⁴⁵Ti in the f7/2–p3/2 shell model with pairing and quadrupole forces, spin 1/2

⁴⁵Ti is modelled as two protons and three neutrons outside an inert ⁴⁰Ca core, in the finite basis of the orbits 0f7/2 and 1p3/2 at ε = 0 and 2.1 MeV. They interact only through isovector pairing of time-reversed states, with G = 0.3 MeV (so that a J = 0 pair in one orbit gains (j + ½)G), and the force −0.12 MeV·(r₁r₂/b²)² P₂(cos θ₁₂) between distinct nucleons, for oscillator orbitals of length b. Bound E, the lowest of the 69 levels with spin I = 1/2.

Bounds are rounded outwards (lower ones down, upper ones up). Gaps come from the printed numbers, and each set of other percentages is rounded to sum to 100%, counting any unlisted rest.

Diagonal elements of the interaction V, in MeV:
f7/2–f7/2, J = 0…7: −1.78, −0.47, −0.27, −0.03, 0.19, 0.30, 0.19, −0.27
f7/2–p3/2, J = 2…5: −0.33, 0.05, 0.49, −0.59 (T = 0) and −0.36, 0.18, 0.12, 0.27 (T = 1)
p3/2–p3/2, J = 0…3: −1.09, −0.10, 0.29, −0.10
Between J = 0 pairs in f7/2, p3/2, V ≈ [−1.78, −1.46; −1.46, −1.09].

Average over all determinants of protons (f7/2)², neutrons (f7/2)³. Pair counts times means of the unrounded V, isospin 0 then 1, are 3.375·(−0.064) + 6.625·0.040 for f7/2–f7/2. With Σε = 0, this centroid, taken without regard to spin, is 0.05.

H is the sum over 10 pairs of V + (ε₁ + ε₂)/4, whose lowest eigenvalues, with their (J, T), are at least −2.608 (0, 1), −0.649 (1, 0), −0.493 (2, 1) and −0.415 (5, 0). So E ≥ 10·(−2.608) ≥ −26.08. By Sasaki's bound one pair state holds at most (5 − 1)/2 = 2 pairs, so filling the multiplets gives E ≥ 6·(−2.608) + 4·(−0.649) ≥ −18.25.

Minimizing ⟨H⟩ over two-body density matrices that obey necessary conditions gives a lower bound. Coupled to good angular momentum, the matrix has 30 entries, with ⟨I²⟩ = 3/4 and ⟨T²⟩ ≥ 3/4. D, Q and G require ⟨O†O⟩ ≥ 0 for O = aa, a†a† and a†a, and T1 and T2 require ⟨O†O + OO†⟩ ≥ 0 for a†a†a† and a†a†a, in blocks labelled by the rank and isospin of O. Where a row's optimum clearly violates a block not yet imposed, one is named.
conditions | blocks, largest size | E ≥ | gap | violated eigenvalue | time
D | 12, 3 | −17.59 | 476% | G(1, 0): −0.43 | 10 ms
DQ | 24, 3 | −17.59 | 476% | G(1, 0): −0.43 | 20 ms
DG | 28, 4 | −8.17 | 169% | T2(7/2, 1/2): −0.048 | 30 ms
DQG | 40, 4 | −8.17 | 169% | T2(7/2, 1/2): −0.048 | 30 ms
+T1 | 58, 12 | −8.17 | 169% | T2(7/2, 1/2): −0.048 | 60 ms
+T2 | 79, 34 | −7.23 | 138% | – | 0.2 s
From above, diagonalization (1,362 states, 0.2 s) gives −3.01. So −7.23 ≤ E ≤ −3.01 MeV, with the lower bound from the +T2 row, whose own certificate isn't printed. Gaps to that upper bound are shares of 3.06 MeV, the trial state's gain below the centroid.

In the trial state, the DQG certificate's squares make up its gap of 5.16 MeV (G 82%, D 18%). Of its 16 G blocks, these matter most. Listed, from unrounded values, are the lowest eigenvalue at the DQ optimum, the MeV lost if the block is dropped, its squares' value in the trial state, and the main transitions in its leading square.
block | eigenvalue | loss | value | transitions
(5, 0) | −0.36 | 0.50 | 1.49 | 64% p3/2→f7/2, 27% f7/2→p3/2, 9% f7/2→f7/2
(7, 0) | −0.29 | 0.49 | 1.28 | 100% f7/2→f7/2
(3, 0) | −0.43 | 0.35 | 1.05 | 55% p3/2→f7/2, 22% f7/2→p3/2, 20% f7/2→f7/2
(1, 0) | −0.43 | 0.26 | 0.18 | 77% f7/2→f7/2, 23% p3/2→p3/2
(2, 0) | −0.36 | 0.052 | 0.23 | 66% p3/2→f7/2, 34% f7/2→p3/2

The orbits' occupations (uncertified), and the number of pairs in the fullest J = 0 isotriplet:
optimum | f7/2 | p3/2 | pairs
DQ | 3.86 | 1.14 | 6.50
DQG | 4.10 | 0.90 | 2.53
+T1 | 4.10 | 0.90 | 2.53
+T2 | 4.28 | 0.72 | 2.19
diagonalization | 4.43 | 0.57 | 0.66

The lowest level of each of these spins, with the same H, has these two lower bounds and upper bound:
I | DQG | +T2 | E ≤
1/2 | −8.17 | −7.23 | −3.01
3/2 | −8.16 | −7.18 | −4.50
5/2 | −8.13 | −7.06 | −4.41
7/2 | −8.04 | −6.87 | −5.05
9/2 | −7.90 | −6.60 | −3.22
11/2 | −7.71 | −6.24 | −3.73
13/2 | −7.43 | −5.80 | −2.66
These figures can't order I = 1/2, 3/2, 5/2, 9/2, 11/2 or 13/2 against I = 7/2.